Four spins coupled to one boson mode

X and Z are Pauli matrices, a string is a product of them, and a annihilates a boson. Enclose the lowest eigenvalue E₀ of
  (a) H = −2Z₁Z₂ − Z₂Z₃ − 3X₁ − 2X₂ − 3X₃ − X₄ + a†a + (a + a†)(Z₂ + 2Z₄)
  (b) H = Z₁Z₂ + Z₂Z₃ − X₁ − X₂ − 3X₃ − X₄ + a†a + (a + a†)(Z₂ + Z₄)
  (c) H = −2Z₁Z₂ + Z₂Z₃ − 4X₁ − 2X₂ − 3X₃ − 4X₄ + a†a + (a + a†)(2Z₂ + Z₄)
  (d) H = Z₁Z₂ + Z₂Z₃ − 3X₁ − X₂ − X₃ − 4X₄ + 4a†a + (a + a†)(Z₂ + 2Z₄)

Bounds are rounded outwards (lower ones down, upper ones up). Percentages come from the rounded numbers as printed.

(a) A mode of frequency ω that couples to a spin operator Q has ωa†a + (a + a†)Q = ω(a + Q/ω)†(a + Q/ω) − Q²/ω. The first term is nonnegative, and is dropped. Here Q²/ω is
  (Z₂ + 2Z₄)²/1 = 5 + 4Z₂Z₄, for a
so H ≥ −5 + K, with K = −2Z₁Z₂ − Z₂Z₃ − 3X₁ − 2X₂ − 3X₃ − X₄ − 4Z₂Z₄. On any set of mutually anticommuting strings P, Σ⟨P⟩² ≤ 1, because the operator Σ⟨P⟩P has the mean Σ⟨P⟩² and squares to that same number. These inequalities can be added with weights. The weighted sets
  2 × {Z₁Z₂, X₁}
  2 × {Z₂Z₃, X₃}
  2 × {X₂, Z₂Z₄}
  1 × {X₄, Z₂Z₄}
add up to 2⟨Z₁Z₂⟩² + 2⟨Z₂Z₃⟩² + 2⟨X₁⟩² + 2⟨X₂⟩² + 2⟨X₃⟩² + ⟨X₄⟩² + 3⟨Z₂Z₄⟩² ≤ 7. By Cauchy–Schwarz, with each squared coupling divided by its coefficient in that sum,
  ⟨K⟩² ≤ 7·(4/2 + 1/2 + 9/2 + 4/2 + 9/2 + 1 + 16/3) = 833/6,
so E₀ ≥ −16.7828.

For an upper bound, give the spins (⟨Z⟩, ⟨X⟩) = (−0.6, 0.8), (−0.96, 0.28), (−0.28, 0.96), (−1, 0), so that ⟨Q⟩ is −2.96 for a. A coherent state with a = −⟨Q⟩/ω adds −⟨Q⟩²/ω, and ⟨H⟩ = −2·(−0.6)·(−0.96) − (−0.96)·(−0.28) − 3·0.8 − 2·0.28 − 3·0.96 − 8.7616 = −16.0224.

Hence −16.7828 ≤ E₀ ≤ −16.0224, a gap of 4.7% of the trial energy's depth below the mean over all spin states with no bosons (at 0). Numerically (uncertified) E₀ ≈ −16.0991, so the lower bound has 90% of the slack.

(b) Here Q²/ω is
  (Z₂ + Z₄)²/1 = 2 + 2Z₂Z₄, for a
so H ≥ −2 + K, with K = Z₁Z₂ + Z₂Z₃ − X₁ − X₂ − 3X₃ − X₄ − 2Z₂Z₄. The weighted sets
  3 × {Z₁Z₂, X₁}
  7 × {Z₂Z₃, X₃}
  3 × {X₂, Z₂Z₄}
  3 × {X₄, Z₂Z₄}
add up to 3⟨Z₁Z₂⟩² + 7⟨Z₂Z₃⟩² + 3⟨X₁⟩² + 3⟨X₂⟩² + 7⟨X₃⟩² + 3⟨X₄⟩² + 6⟨Z₂Z₄⟩² ≤ 16. By Cauchy–Schwarz,
  ⟨K⟩² ≤ 16·(1/3 + 1/7 + 1/3 + 1/3 + 9/7 + 1/3 + 4/6) = 384/7,
so E₀ ≥ −2 − 8√42/7 ≥ −9.4066.

For an upper bound, give the spins (⟨Z⟩, ⟨X⟩) = (−0.6, 0.8), (0.96, 0.28), (−0.28, 0.96), (0.96, 0.28), so that ⟨Q⟩ is 1.92 for a. Then ⟨H⟩ = (−0.6)·0.96 + 0.96·(−0.28) − 0.8 − 0.28 − 3·0.96 − 0.28 − 3.6864 = −8.7712.

Hence −9.4066 ≤ E₀ ≤ −8.7712, a gap of 7.2% of the trial energy's depth below the mean over all spin states with no bosons (at 0). Numerically E₀ ≈ −8.8199, so the lower bound has 92% of the slack.

(c) Here Q²/ω is
  (2Z₂ + Z₄)²/1 = 5 + 4Z₂Z₄, for a
so H ≥ −5 + K, with K = −2Z₁Z₂ + Z₂Z₃ − 4X₁ − 2X₂ − 3X₃ − 4X₄ − 4Z₂Z₄. The weighted sets
  6 × {Z₁Z₂, X₁}
  4 × {Z₂Z₃, X₃}
  3 × {X₂, Z₂Z₄}
  6 × {X₄, Z₂Z₄}
add up to 6⟨Z₁Z₂⟩² + 4⟨Z₂Z₃⟩² + 6⟨X₁⟩² + 3⟨X₂⟩² + 4⟨X₃⟩² + 6⟨X₄⟩² + 9⟨Z₂Z₄⟩² ≤ 19. By Cauchy–Schwarz,
  ⟨K⟩² ≤ 19·(4/6 + 1/4 + 16/6 + 4/3 + 9/4 + 16/6 + 16/9) = 3971/18,
so E₀ ≥ −5 − 19√22/6 ≥ −19.8530.

For an upper bound, give the spins (⟨Z⟩, ⟨X⟩) = (−0.28, 0.96), (−0.96, 0.28), (0.28, 0.96), (−0.8, 0.6), so that ⟨Q⟩ is −2.72 for a. Then ⟨H⟩ = −2·(−0.28)·(−0.96) + (−0.96)·0.28 − 4·0.96 − 2·0.28 − 3·0.96 − 4·0.6 − 7.3984 = −17.8848.

Hence −19.8530 ≤ E₀ ≤ −17.8848, a gap of 11% of the trial energy's depth below the mean over all spin states with no bosons (at 0). Numerically E₀ ≈ −18.0702, so the lower bound has 91% of the slack.

(d) Here Q²/ω is
  (Z₂ + 2Z₄)²/4 = 5/4 + Z₂Z₄, for a
so H ≥ −5/4 + K, with K = Z₁Z₂ + Z₂Z₃ − 3X₁ − X₂ − X₃ − 4X₄ − Z₂Z₄. The weighted sets
  3 × {Z₁Z₂, X₁}
  1 × {Z₂Z₃, X₂}
  1 × {Z₂Z₃, X₃}
  4 × {X₄, Z₂Z₄}
add up to 3⟨Z₁Z₂⟩² + 2⟨Z₂Z₃⟩² + 3⟨X₁⟩² + ⟨X₂⟩² + ⟨X₃⟩² + 4⟨X₄⟩² + 4⟨Z₂Z₄⟩² ≤ 9. By Cauchy–Schwarz,
  ⟨K⟩² ≤ 9·(1/3 + 1/2 + 9/3 + 1 + 1 + 16/4 + 1/4) = 363/4,
so E₀ ≥ −5/4 − 11√3/2 ≥ −10.7763.

For an upper bound, give the spins (⟨Z⟩, ⟨X⟩) = (−0.28, 0.96), (0.8, 0.6), (−0.6, 0.8), (0.28, 0.96), so that ⟨Q⟩ is 1.36 for a. Then ⟨H⟩ = (−0.28)·0.8 + 0.8·(−0.6) − 3·0.96 − 0.6 − 0.8 − 4·0.96 − 0.25·1.8496 = −9.2864.

Hence −10.7763 ≤ E₀ ≤ −9.2864, a gap of 16% of the trial energy's depth below the mean over all spin states with no bosons (at 0). Numerically E₀ ≈ −9.9982, so the lower bound has 52% of the slack.